Order of two Bloch levels at Γ in a hexagonal lattice with space group P6₃/mmc

A particle in the infinite continuum has H = −∇² + V, with

V = −0.4 C₁ − 0.2 C₂
C₁ = [sin x − sin y − sin(x − y)] sin z
C₂ = cos 2x + cos 2y + cos(2x − 2y)

The coordinates are the phases bᵢ·r of the cell's reciprocal basis, so ∇² = ∂x² + ∂x∂y + ∂y² + 0.5∂z², with energies in units of ħ²b₁²/2m. Reciprocal vectors G = (h, j, l) have integer entries, and |G|² = h² + hj + j² + 0.5l².

At Bloch vector k = (0, 0, 0), sector A is even under (x, y, z) → (−x + y, y, z), and odd under (−x, −x + y, z + π) and (x, y, −z + π). Sector B is even under (−y, −x, z), and odd under (−x, −x + y, z + π) and (x − y, x, −z). Bound their lowest levels, E_A and E_B, and Δ = E_B − E_A.

Bounds are rounded outwards (lower ones down, upper ones up), and each term in a sum's upper bound is rounded up. Percentages and bounds on Δ come from the printed numbers.

Term by term V ≥ −(0.4×3 + 0.2×3) = −1.8, and subdividing the cell proves V ≥ v = −0.873.

Sector A has symmetrized waves of kinetic energy 0.5, 1.5, 3, …, of which three are needed.

function | kinetic energy t | mean square
f₁ = cos z | 0.5 | 1/2
f₂ = [sin x − sin y − sin(x − y)] sin 2z | 3 | 3/4
f₃ = [cos 2x + cos 2y + cos(2x − 2y)] cos z | 4.5 | 3/4

C₁f₁ = (1/2) f₂
C₂f₁ = f₃
Vf₁ = −0.2 f₂ − 0.2 f₃

So f₁ has energy θ = 0.5, and squared couplings (after normalization) w₂ = 0.2²×(3/2) = 0.06 and w₃ = 0.2²×(3/2) = 0.06. W = V − v is nonnegative with mean 0.873 in f₁, so Cauchy–Schwarz gives W ≥ |Wf₁⟩⟨Wf₁|/⟨f₁, Wf₁⟩ (Aronszajn). This rank-one term lifts the lowest level of −∇² + v from −0.373 to at least E, for any E between that and the next level, 0.627, at which Σ w/(t + v − E) ≤ 0.873²/(E + 0.373) − 0.873. At E = 0.448 the left side is 0.06/1.679 + 0.06/3.179 ≤ 0.0358 + 0.0189 = 0.0547 and the right is at least 0.0552, so E_A ≥ 0.448. V averages 0.1 in f₂, so f₁ + u f₂ has energy (0.5 − 0.6 u + 4.65 u²)/(1 + 1.5 u²), and u = 0.076 gives E_A ≤ 0.478.

Sector B starts at t = 0.5, 1, 1.5, …, of which four are needed.

function | t | mean square
g₁ = sin z | 0.5 | 1/2
g₂ = sin x − sin y − sin(x − y) | 1 | 3/2
g₃ = [sin x − sin y − sin(x − y)] cos 2z | 3 | 3/4
g₄ = [cos 2x + cos 2y + cos(2x − 2y)] sin z | 4.5 | 3/4

C₁g₁ = (1/2) g₂ − (1/2) g₃
C₂g₁ = g₄
Vg₁ = −0.2 g₂ + 0.2 g₃ − 0.2 g₄

Here θ = 0.5, and w₂ = 0.2²×3 = 0.12, w₃ = 0.2²×(3/2) = 0.06 and w₄ = 0.2²×(3/2) = 0.06. Now W has mean 0.873, and E = 0.01 lies between −0.373 and 0.127. The sum is 0.12/0.117 + 0.06/2.117 + 0.06/3.617 ≤ 1.026 + 0.029 + 0.017 = 1.072, against 0.873²/0.383 − 0.873 ≥ 1.116, so E_B ≥ 0.01. V averages 0.1 in g₂, so g₁ + u g₂ has energy (0.5 − 1.2 u + 3.3 u²)/(1 + 3 u²), and u = 0.26 gives E_B ≤ 0.35.

So far −0.468 ≤ Δ ≤ −0.098, which already puts B lower. Now let P project on a sector's n functions of least kinetic energy, listed above or not. Ritz's upper bound ignores the rest. Schur's lower bound keeps the couplings to them, but lowers V to −0.873 among them. Aronszajn's lowers W = V + 0.873 ≥ 0 to WP(PWP)⁻¹PW, and also bounds the second level, which Temple's inequality needs.

sector | n | Ritz (upper) | Schur | Aronszajn | Temple | (upper − best lower)/splitting | time
A | 1 | 0.500 | 0.445 | 0.448 | −0.445 | 31% | 3 ms
A | 3 | 0.477 | 0.458 | 0.459 | 0.411 | 11% | 3 ms
A | 7 | 0.46215 | 0.46198 | 0.46198 | 0.46072 | 0.10% | 5 ms
A | 16 | 0.462016 | 0.462000 | 0.462000 | 0.461813 | 0.0096% | 5 ms
A | 37 | 0.46200158 | 0.46200156 | 0.46200156 | 0.46200139 | 1.2×10⁻⁵% | 6 ms
B | 1 | 0.50 | −0.10 | 0.01 | −1.39 | 295% | 4 ms
B | 3 | 0.328 | 0.283 | 0.287 | 0.188 | 25% | 5 ms
B | 8 | 0.2970 | 0.2957 | 0.2957 | 0.2865 | 0.78% | 4 ms
B | 18 | 0.295897 | 0.295870 | 0.295871 | 0.295535 | 0.016% | 7 ms
B | 41 | 0.29587268 | 0.29587260 | 0.29587260 | 0.29587078 | 4.8×10⁻⁵% | 8 ms

Hence −0.16612898 ≤ Δ ≤ −0.16612888, and B is lower. Among all the levels at this k (uncertified), E_A is band 3 and E_B is band 2.

First-order perturbation theory gives Δ = 0, missing the splitting. Second order gives 0.5 − 0.06/2.5 − 0.06/4 ≈ 0.4610 for A, which is provably too low, by about 0.60% of |Δ|. For B it gives 0.5 − 0.12/0.5 − 0.06/2.5 − 0.06/4 ≈ 0.2210, which is provably too low, by about 45% of |Δ|.

Against E_B ≈ 0.295873, at n = 8 the Ritz value, 0.296983, is 0.001110 too high and the Schur bound, 0.295740, is 0.000133 too low. The omitted part of the state has mean kinetic energy 7.4 and mean potential −0.16 (uncertified), where the bound assumes −0.873. Giving every omitted function the least of their kinetic energies, 5.5, makes the Schur bound 0.295152, which multiplies its error by 5.4. Using the floor −1.8 instead makes the Schur bound 0.295516, which multiplies its error by 2.7.